Delsarte–Yudin and Cohn–Woo three-point bounds for 58 particles on the sphere S⁴ with the long-range repulsion −r

N = 58 classical particles lie on the unit sphere in ℝ⁵, and r is the chord between two. The energy E sums −r over all 1653 pairs, and E₀ is its minimum.

Bounds are rounded outwards (lower ones down, upper ones up). The percentages that pairs and triples leave or close come from the printed bounds, and shares of the slack are rounded so that they add up.

With t = x·y = 1 − r²/2, a pair has f(t) = −(2 − 2t)^(1/2). The zonal polynomials of S⁴ are P₁ = t, P₂ = (5t² − 1)/4, P₃ = (7t³ − 3t)/4, P₄ = (21t⁴ − 14t² + 1)/8, P₅ = (33t⁵ − 30t³ + 5t)/8, P₆ = (429t⁶ − 495t⁴ + 135t² − 5)/64, … By the addition theorem, each structure factor S_k = 1 + (1/29) Σ_pairs P_k(t) is a sum of squares. For h = Σ c_k P_k,
E = 1682 c₀ − 29 h(1) + Σ_pairs (f − h) + 29 Σ_(k≥1) c_k S_k,
so E₀ ≥ 1682 c₀ − 29 h(1) if h ≤ f and c₁, c₂, … ≥ 0.

Where should h touch f? The uniform moments are ⟨t^j⟩ = 0, 1/5, 0, 3/35, 0, 1/21, 0, … If S₁ to S_m vanished, a particle's 57 partners would have Σ t^j = 58⟨t^j⟩ − 1 = −1, 53/5, −1, 139/35, −1, 37/21, −1, … up to j = m. Rule m, the Gauss or Radau quadrature for these sums, puts w partners at each root t of a polynomial. As f's derivatives are nonnegative, its Hermite interpolant there is an h ≤ f. Each has c_k ≥ 0, and proves E₀ ≥ 29 Σ w f. The last column is the rule's own 1 + Σ w P_(m+1)(t), which no real configuration can make negative. All entries are calculated from the unrounded t and w.
m | polynomial | t (w) | f(t) | lower bound | S_(m+1)
1 | 57t + 1 | −0.018 (57) | −1.427 | −2358.2 | −13
2 | (t + 1)(35t − 6) | −1 (9.2), 6/35 (47.8) | −2.000, −1.287 | −2318.0 | −14
3 | 65t² + 5t − 12 | −0.470 (27.12), 0.393 (29.88) | −1.715, −1.102 | −2303.24 | −5.1
4 | (t + 1)(42t² − 7t − 6) | −1 (2.56), −0.304 (31.06), 0.470 (23.38) | −2.000, −1.615, −1.029 | −2300.85 | −4.6
5 | 133t³ + 35t² − 47t − 5 | −0.694 (10.93), −0.102 (28.31), 0.533 (17.77) | −1.841, −1.484, −0.9667 | −2299.917 | −0.89
6 | (t + 1)(147t³ + 21t² − 49t − 3) | −1 (0.58), −0.624 (12.74), −0.060 (26.8), 0.542 (16.88) | −2.000, −1.802, −1.456, −0.9572 | −2299.843 | 2.0
At m = 7, 42t⁴ + 105t³ + 7t² − 35t − 3 has a root outside (−1, 1). Rule 6 has S₈ = 4.6, S₉ = −1.2, S₁₀ = −0.23, S₁₁ = 1.1, S₁₂ = 1.7. Imposing S_k ≥ 0 up to k = 22 gives −2299.8282.

For an explicit h of degree 5, round the nodes to −0.7, −0.7, −0.1, −0.1, 0.5, 0.5 (doubled where h is tangent). Calculated unrounded and shown to 6 decimals, f's divided differences are
order 0: −1.843909, −1.843909, −1.48324, −1.48324, −1, −1
order 1: 0.542326, 0.601115, 0.6742, 0.805399, 1
order 2: 0.097982, 0.121808, 0.218666, 0.324334
order 3: 0.039709, 0.080715, 0.176114
order 4: 0.034172, 0.079498
order 5: 0.037772
h = −1.843909 + 0.542326(t + 0.7) + 0.097982(t + 0.7)² + 0.039709(t + 0.7)²(t + 0.1) + 0.034172(t + 0.7)²(t + 0.1)² + 0.037772(t + 0.7)²(t + 0.1)²(t − 0.5)
= −1.414249 + 0.706415t + 0.173699t² + 0.093629t³ + 0.075721t⁴ + 0.037772t⁵
= −1.373019 + 0.755535 P₁ + 0.179344 P₂ + 0.073124 P₃ + 0.028846 P₄ + 0.009157 P₅.
Here f − h = (t + 0.7)²(t + 0.1)²(t − 0.5)² f⁽⁶⁾(ξ)/720 ≥ 0, h(1) = −0.327013 and E₀ ≥ −2299.94.

Could real particles follow rule 6? Call its shells A, B, C, D. The polynomials ℓ_a = Σ ℓ_ak P_k that are 1 on shell a and 0 on the others are −0.015 − 0.175 P₁ − 0.21 P₂ − 1.05 P₃, 0.2874 − 0.3466 P₁ + 1.6787 P₂ + 2.3126 P₃, 0.3816 − 0.5414 P₁ − 2.7134 P₂ − 1.7904 P₃, 0.346 + 1.063 P₁ + 1.2447 P₂ + 0.5277 P₃. Sums of their products would be uniform averages, so a pair in shell c, at t, would carry 58 Σ ℓ_ak ℓ_bk P_k(t)/n_k − ℓ_a(1)δ_bc − ℓ_b(1)δ_ac triangles with the other sides a and b, where n_k = 1, 5, 14, 30 counts harmonics. The table uses the unrounded t and ℓ, and takes each triangle on one of its sides.
ab on c | Gram determinant | count
AA on A | −4 | 0.609
AB on A | −2.639 | −1.652
AC on A | −1.124 | 1.959
AD on A | −0.21 | −1.336
BB on A | −1.559 | 4.732
BC on A | −0.469 | −6.681
BD on A | −0.007 | 16.337
CC on A | −0.015 | 29.353
CD on A | −0.232 | 2.168
DD on A | −1.174 | −0.284
BB on B | −0.656 | −0.736
BC on B | 0.17 | 4.849
BD on B | 0.349 | 7.408
CC on B | 0.598 | 13.825
CD on B | 0.354 | 8.428
DD on B | −0.344 | 0.305
CC on C | 0.989 | 10.361
CD on C | 0.703 | 8.232
DD on C | 0.374 | 4.6
DD on D | 0.437 | 8.363
The count is negative for AB on A, AD on A, BC on A, DD on A and BB on B. The count is positive, although a negative determinant forbids the triangle, for AA on A, AC on A, BB on A, BD on A, CC on A, CD on A and DD on B.

For three distinct particles x, y, z let u = x·y, v = x·z, p = y·z − uv and q = (1 − u²)(1 − v²). The zonal polynomials of the azimuths about x become Q₀ = 1, Q₁ = p, Q₂ = (4p² − q)/3, Q₃ = 2p³ − pq, Q₄ = (16p⁴ − 12p²q + q²)/5, Q₅ = (16p⁵ − 16p³q + 3pq²)/3, … Averaged over triples, M_k[i, j] = 56⟨u^i v^j Q_k⟩ + ⟨u^(i+j) (1 − u²)^k⟩ is positive semidefinite, by the same addition theorem, and the Gram determinant requires q ≥ p². A semidefinite program adds this up to total degree D, and interval arithmetic verifies its bound.
D | moments | nearest shells t (w) with w > 0.06, uncertified | lower bound | seconds
12 | 101 | …, −0.77 (2), −0.66 (7.2), −0.36 (8.1), −0.02 (22.9), 0.55 (16.5) | −2299.8276 | 1.5
14 | 146 | …, −0.35 (7.8), −0.04 (19.3), 0.08 (3.8), 0.54 (15.3), 0.58 (1.1) | −2299.8218 | 4.0
16 | 203 | …, −0.2 (9.4), 0.02 (17.1), 0.38 (0.5), 0.55 (15.8), 0.63 (0.1) | −2299.8137 | 13

The best of 1000 numerical descents has, numerically, 20 kinds of site, with t from −0.999 to 0.643. Its verified energy gives −2299.8137 ≤ E₀ ≤ −2299.7394. Random positions average −2266.97, so the correlation energy (the amount that the upper bound saves) is 32.77. Pairs alone leave 0.27% of the correlation energy. Triples close 0.7% of that at D = 12, 7.2% at D = 14 and 16.3% at D = 16, leaving 0.23%.

At D = 16 the gain over pairs (uncertified) falls to 31% without M₁, 52% without M₂, 44% without M₃, 90% without M₄ and 94% without M₅. It stays above 95% without any one of q ≥ p² and M₀. These tests don't cover the other constraints. S₁ to S₁₀ are 0, 0, 0, 0, 0, 0.020, 2.7, 2.6, 0.43, 0 in the relaxed optimum (where 0 means under 10⁻⁴) and 7.6×10⁻¹⁰, 1.8×10⁻⁵, 0.0013, 0.0067, 0.034, 0.19, 2.8, 2.1, 0.33, 0.60 in the trial. On the trial, the certificate's slack comes from penalized triangles (27%), M₃ (19%), M₂ (19%), M₄ (13%), the S_k (7%), M₅ (6%) and smaller terms (9%). No pair's slack can exceed the gap, so interval bounds on it show that a ground state has every r ≥ 0.13.